Random springs in a harmonic two-sublattice square lattice: the zero-point energy

Atoms of mass 1 (A) and 3 (B) on the infinite two-sublattice square lattice (A and B sites alternate as on a chessboard) have one displacement x each. An A site (1/2 of all) has 4 neighbours, and a B site has 4 neighbours. A bond costs ½K(x_i − x_j)², with K = 1. Independently, with probability 1/5, each bond has its stiffness multiplied by 3.
Bound the quantum ground-state energy per atom, e, with ħ = 1.

Bounds and ranges, including those in percent, are rounded outwards (lower ends down, upper ends up). Gaps and other percentages come from the printed bounds.

Let ξ = 1 or 3 be the factor on a bond's stiffness, so that ξ_k = ⟨ξᵏ⟩ = 1.4, 2.6, 6.2, 17. With D the force-constant matrix in mass-weighted coordinates, e = ½ tr √D per atom. This is 0.75812 to 0.75816 if every ξ = 1, and 1.31311 to 1.31316 if every ξ = 3. It is jointly concave in the ξ's and, as a trace norm, jointly convex in their square roots. By Jensen's inequality, the uniform crystal with ξ = 1.4 gives e ≤ 0.8971, and that with ξ = 1.314 ≤ ⟨√ξ⟩² gives e ≥ 0.8690. The latter is also the energy of two pure domains, up to rounding.

At most μ₀ = 1 mode per atom can have ω > 0. The moments μ_k = tr Dᵏ per atom are sums over closed walks on the springs. Staying on one has the weight K(1/m_i + 1/m_j), and stepping to another at the same atom ±K/m. Using one bond j times brings a factor ξ_j:
μ₁ = (8/3)ξ₁ = 56/15
μ₂ = (32/9)ξ₂ + (20/3)ξ₁² = 1004/45
μ₃ = (128/27)ξ₃ + (80/3)ξ₁ξ₂ + (112/9)ξ₁³ = 542048/3375
μ₄ = (512/81)ξ₄ + (1280/27)ξ₁ξ₃ + (268/9)ξ₂² + (296/3)ξ₁²ξ₂ + (352/27)ξ₁⁴ ≈ 1273.139

Now 2e sums ω over the modes, and μ_k sums ω²ᵏ. By Hölder's inequality, e ≤ ½√(μ₀μ₁) ≤ 0.9661 and e ≥ ½√(μ₁³/μ₂) ≥ 0.7635. Polynomials that are nonnegative for ω ≥ 0 and have no odd power beyond ω, summed over the modes, do better:
(ω − 1.5)²(ω − 3)²(ω² + 9ω + 24.75) = ω⁶ − 27ω⁴ + 379.6875ω² − 820.125ω + 501.1875 ≥ 0, so 1640.25e ≤ 501.1875μ₀ + 379.6875μ₁ − 27μ₂ + μ₃, or e ≤ 0.9005.
ω(ω − 2)²(ω − 3)²(31ω³ + 310ω² + 1111ω + 1500) = 31ω⁸ − 842ω⁶ + 8623ω⁴ − 50004ω² + 54000ω ≥ 0, so 108000e ≥ 50004μ₁ − 8623μ₂ + 842μ₃ − 31μ₄, or e ≥ 0.8338.

Such polynomials with n double roots need the moments up to μ_2n, and the best roots are Gauss nodes. The moments are exact, from an expansion in the fluctuations of ξ with the listed number of terms.
n | μ_2n/μ_(2n−1) | terms | e ≥ | e ≤ | gap/upper bound | seconds from n − 1 to n
2 | 7.93 | 222 | 0.838 | 0.897 | 6.6% | 0.003
3 | 8.92 | 1638 | 0.8653 | 0.8876 | 2.5% | 0.006
4 | 9.68 | 11416 | 0.8741 | 0.8853 | 1.3% | 0.03
5 | 10.3 | 76856 | 0.8770 | 0.8841 | 0.80% | 0.3
6 | 10.8 | 506640 | 0.8786 | 0.8833 | 0.53% | 2
7 | 11.2 | 3294360 | 0.88026 | 0.88295 | 0.30% | 21
In all, 0.88026 ≤ e ≤ 0.88295.

The random mixture lies 1.2% to 1.6% above two pure domains. At other probabilities, with n = 6:
probability | μ₁ | μ₂ | e ≥ | e ≤ | excess over domains
0.1 | 3.2 | 16 | 0.8178 | 0.8219 | 0.5% to 1.1%
0.25 | 4 | 77/3 | 0.9087 | 0.9133 | 1.3% to 1.9%
0.5 | 16/3 | 400/9 | 1.0530 | 1.0568 | 1.6% to 2.1%
0.75 | 20/3 | 599/9 | 1.1868 | 1.1901 | 1.0% to 1.4%
0.9 | 112/15 | 3664/45 | 1.26253 | 1.26536 | 0.3% to 0.7%